Lower bounds from smaller clusters, for charges (−2, −3, +6, −1) of masses (10, 2, 1, 1)

Four point charges move in continuous three-dimensional space, with H = Σ pᵢ²/2mᵢ + Σᵢ<ⱼ qᵢqⱼ/rᵢⱼ and ħ = 1. Particles 1 to 4 have charges −2, −3, +6, −1 and masses 10, 2, 1, 1. E is the bottom of the spectrum, at zero total momentum. Labels such as 13 name groups of particles. Bound E by splitting H.

Bounds are rounded outwards (lower ones down, upper ones up). Gaps, and percentages of them, come from the printed numbers.

If H is split into pieces, E is at least the sum of their ground energies. An attraction −g/r with kinetic energy νk²/2, where the momentum k is conjugate to the separation, has the ground energy −g²/(2ν). An isolated pair has ν = 1/mᵢ + 1/mⱼ:
attracting pairs | g | ν | energy alone
13 | 12 | 1.1 | −65.45
23 | 18 | 1.5 | −108
34 | 6 | 2 | −9

Drop the repulsions (12, 14, 24) and divide each particle's kinetic energy equally among its attractions. Rounded down, the pairs get ν₁₃ = 13/30; ν₂₃ = 5/6; ν₃₄ = 4/3, so E ≥ −½[144/(13/30) + 324/(5/6) + 36/(4/3)] ≥ −374.06. Better, particle 3 gives 0.54 to 13 and 0.46 to 23. Then ν₁₃ = 0.64; ν₂₃ = 0.96; ν₃₄ = 1, and E ≥ −½[144/0.64 + 324/0.96 + 36/1] = −299.25.

At zero total momentum p₁ can be eliminated, and any combination Σcₙpₙ with cⱼ − cᵢ = 1 (and c₁ = 0) is conjugate to the separation of i and j. A semidefinite program picks
k₁₃ = 0.506p₂ + p₃ + 0.255p₄, ν₁₃ = 0.825
k₂₃ = −0.547p₂ + 0.453p₃ − 0.029p₄, ν₂₃ = 1.293
k₃₄ = −0.024p₂ − 0.082p₃ + 0.918p₄, ν₃₄ = 1.24
To three decimals, Σνk² is 0.599p₂² + 1.099p₃² + 1.1p₄² + 0.199p₂·p₃ + 0.199p₂·p₄ + 0.2p₃·p₄, and twice the kinetic energy is 0.6p₂² + 1.1p₃² + 1.1p₄² + 0.2p₂·p₃ + 0.2p₂·p₄ + 0.2p₃·p₄. Unrounded, the latter minus the former is positive semidefinite. So E ≥ −½[144/0.825 + 324/1.293 + 36/1.24] ≥ −227.08.

A triple can also keep part of a repulsion. Each takes a positive part of the kinetic form, which fixes its three ν (rounded here, with their shares of the isolated values; the rest of each is spent in triples that lack that pair). Its energy is at least inf (hφ)/φ for its Hamiltonian h and any φ > 0 (Barta). Here log φ is a polynomial of 255 terms in compactified distances, and Bernstein expansions verify the infimum. With optimized shares:
123: potential −11.16/r₁₃ − 16.56/r₂₃ + 6/r₁₂, with ν₁₃ = 1.014 (92%), ν₂₃ = 1.375 (92%), ν₁₂ = 0.504 (84%). Its pair 23 alone would have −99.72, and the triple is above −133.348.
134: potential −0.84/r₁₃ − 2.46/r₃₄ + 2/r₁₄, with ν₁₃ = 0.07463 (6.8%), ν₃₄ = 0.60514 (30%), ν₁₄ = 0.41778 (38%). Its pair 34 alone would have −5.000, and the triple is above −5.076.
234: potential −1.44/r₂₃ − 3.54/r₃₄ + 3/r₂₄, with ν₂₃ = 0.1192 (7.9%), ν₃₄ = 0.6979 (35%), ν₂₄ = 0.6137 (41%). Its pair 34 alone would have −8.978, and the triple is above −9.053.
So E ≥ −133.348 − 5.076 − 9.053 ≥ −147.48.

From above, 200 correlated Gaussians give E ≤ −146.50, in ball arithmetic. Relative to that energy:
pieces | E ≥ | gap | seconds
pairs, equal shares | −374.06 | 155% | –
pairs, tuned shares | −299.25 | 104% | –
pairs, mixed momenta | −227.08 | 55% | 0.03
triples | −147.48 | 0.67% | 75
Thus −147.48 ≤ E ≤ −146.50, from the row for triples. Triples close 99% of the gap that pairs leave.

The rest is uncertified. The triples' own trial energies add up to −146.94, so up to about 55% of their gap comes from bounding them, and the rest from the splitting. With the repulsions dropped, the best triples would give about −221. In the Gaussian state the repulsion is 47.3 (12), 1.88 (14) and 2.81 (24), or 65% of the pairs' gap of 80.58. Each triple's mean in that state exceeds its bound. The last column is the loss, relative to |E|, of the best splitting without that triple and its copies.
triple | mean | excess, over all copies | loss without it
123 | −132.974 | 0.374 | 44%
134 | −4.793 | 0.283 | 2.6%
234 | −8.739 | 0.314 | 4.4%

The relaxations' optimal ⟨1/r⟩, beside the Gaussian state's:
pairs | coupling | pairs' optimum | triples' optimum | Gaussians
12 | +6 | dropped | 7.8 | 7.88
13 | −12 | 14.5 | 11 | 10.7
14 | +2 | dropped | 1.1 | 0.940
23 | −18 | 13.9 | 12 | 11.7
24 | +3 | dropped | 1.2 | 0.935
34 | −6 | 4.84 | 1.3 | 0.943